Quantum bond vibrations in a C₁₆H₁₂ skeleton with one four-membered ring, one five-membered ring and one seven-membered ring

In a Su–Schrieffer–Heeger model without Coulomb terms, 16 π electrons in all, each of spin ½, move on 16 carbon atoms, bonded along 1–2–3–4–5–6–7–4, 3–11–12–13–14–15–16–12, 5–8–9–10–11. The one-electron matrix h has −t on each of the 18 bonds, and each t is the coordinate of its own untruncated oscillator, with the potential (t − 1)²/κ and the quantum ω. In units of an unstrained bond's hopping, κ = 0.8 and ω = 0.1. Enclose the ground energy E, counted from the free oscillators' zero-point energy.

Bounds are rounded outwards (lower ones down, upper ones up), and both terms of a bond's energy are rounded so as to lower it. The tables' gaps come from the printed numbers.

At t = 1, det(x + h) = (x² + x − 1)(x¹⁴ − x¹³ − 16x¹² + 15x¹¹ + 95x¹⁰ − 82x⁹ − 261x⁸ + 201x⁷ + 339x⁶ − 222x⁵ − 187x⁴ + 97x³ + 34x² − 13x − 1). The occupied Hückel levels are −2.463, −2.147, −1.683, −1.543, −1.034, −0.618, −0.568, −0.411, which before rounding give −20.931. A Lewis structure that doubles 1–2, 3–4, 5–8, 6–7, 9–10, 11–12, 13–14, 15–16, at t = 1.8, gives E ≤ −8·2.8 = −22.4.

At any geometry the electrons' energy is at least −tr|X|, with X = h − μ, and tr|X| ≤ tr(A + XA⁻¹X)/2 for every matrix A > 0. That is quadratic in the t's, so H lies above a set of softened harmonic oscillators. For μ = 0 and a diagonal A, each atom adds −A/2. A bond gains −ct², with c the mean of 1/A on its two atoms, and its ground energy is −c/(1 − κc) + (ω/2)(√(1 − κc) − 1).
A = 2.3, as in McClelland's bound, gives E ≥ −16·1.15 − 18(0.6667 + 0.0097) = −30.5752. Better, take A = 1.7 on the one atom with one bond, 2.2 on the ten atoms with two bonds and 2.6 on the five atoms with three bonds:
one bond of type 1–2: c = 195/374, 1 − κc = 109/187, energy −0.8945 − 0.0119
six bonds of type 2–2: c = 5/11, 1 − κc = 7/11, energy −0.7143 − 0.0102
seven bonds of type 2–3: c = 60/143, 1 − κc = 95/143, energy −0.6316 − 0.0093
four bonds of type 3–3: c = 5/13, 1 − κc = 9/13, energy −0.5556 − 0.0084
So E ≥ −(1·1.7 + 10·2.2 + 5·2.6)/2 − 1·0.9064 − 6·0.7245 − 7·0.6409 − 4·0.564 = −30.3457.

From above, relaxing the bonds to t = 1 + κp, with p the bond order, moves the levels to −3.51, −3.11, −2.44, −2.33, −1.63, −1.03, −0.95, −0.81, at an elastic cost of 5.396. From the unrounded levels, that determinant gives E ≤ −26.238, and mixing in states with one phonon and one electron–hole pair gives E ≤ −26.305 (40 ms). The unrounded levels' HOMO–LUMO gap goes from 0.478 to 1.136. The tables give upper minus lower bound relative to the upper bound's gain over Hückel, here 5.374. The choice A = |X|, with μ at the Fermi level, makes the inequality exact at one geometry. At the relaxed one its diagonal is 1.63, 2.08, 2.22, 2.05, 2.11, 1.82, 1.84, 1.96, 1.96, 1.94, 2.19, 2.19, 1.89, 1.93, 1.93, 1.89. The first two rows are worked above, and each later bound is a separate certificate with a full matrix A.
A | E ≥ | gap
a number | −30.5752 | 79%
by number of bonds | −30.3457 | 75%
|X| with every t ≈ 1.46 | no bound: the oscillators are unstable | undefined
|X| at the relaxed geometry | −26.585 | 5.2%
optimized (0.1 s) | −26.568 | 4.9%

At the relaxed geometry the comparison potential touches the true one and is convex, so for classical nuclei that geometry is the global minimum (to 10⁻⁶ in energy). The optimized A leaves frequencies of 0.28 to 0.84 times ω. Against the determinant it loses 0.330, 3.5% of that in the potential's minimum and 96.5% in zero-point energy, while the phonon admixture gains 0.067. Uncertified:
bonds | Hückel p | relaxed t | mean t in the lower bound
1–2 | 0.89 | 1.75 | 1.74
2–3 | 0.44 | 1.28 | 1.29
3–4 | 0.65 | 1.57 | 1.55
3–11 | 0.47 | 1.37 | 1.37
4–5 | 0.46 | 1.36 | 1.34
4–7 | 0.32 | 1.19 | 1.22
5–6 | 0.31 | 1.18 | 1.21
5–8 | 0.70 | 1.61 | 1.58
6–7 | 0.81 | 1.72 | 1.68
8–9 | 0.57 | 1.42 | 1.43
9–10 | 0.70 | 1.60 | 1.58
10–11 | 0.56 | 1.42 | 1.42
11–12 | 0.50 | 1.43 | 1.41
12–13, 12–16 | 0.54 | 1.41 | 1.41
13–14, 15–16 | 0.71 | 1.60 | 1.58
14–15 | 0.58 | 1.43 | 1.43

one change | range of relaxed t | E ≥, relaxed A | E ≥, optimized A | E ≤ | gap
ω = 0.03 | as above | −26.343 | −26.341 | −26.259 | 1.5%
ω = 0.3 | as above | −27.277 | −27.172 | −26.420 | 14%
ω = 0.5 | as above | −27.969 | −27.729 | −26.515 | 22%
ω = 1 | as above | −29.700 | −28.997 | −26.704 | 40%
κ = 0.1 | 1.03 to 1.09 | −21.641 | −21.640 | −21.596 | 6.6%
κ = 0.2 | 1.06 to 1.18 | −22.348 | −22.346 | −22.263 | 6.2%
κ = 0.3 | 1.08 to 1.27 | −23.054 | −23.050 | −22.932 | 5.9%
κ = 1.2 | 1.25 to 2.14 | unstable | −29.406 | −29.042 | 4.5%
κ = 1.5 | 1.31 to 2.43 | unstable | −31.563 | −31.129 | 4.3%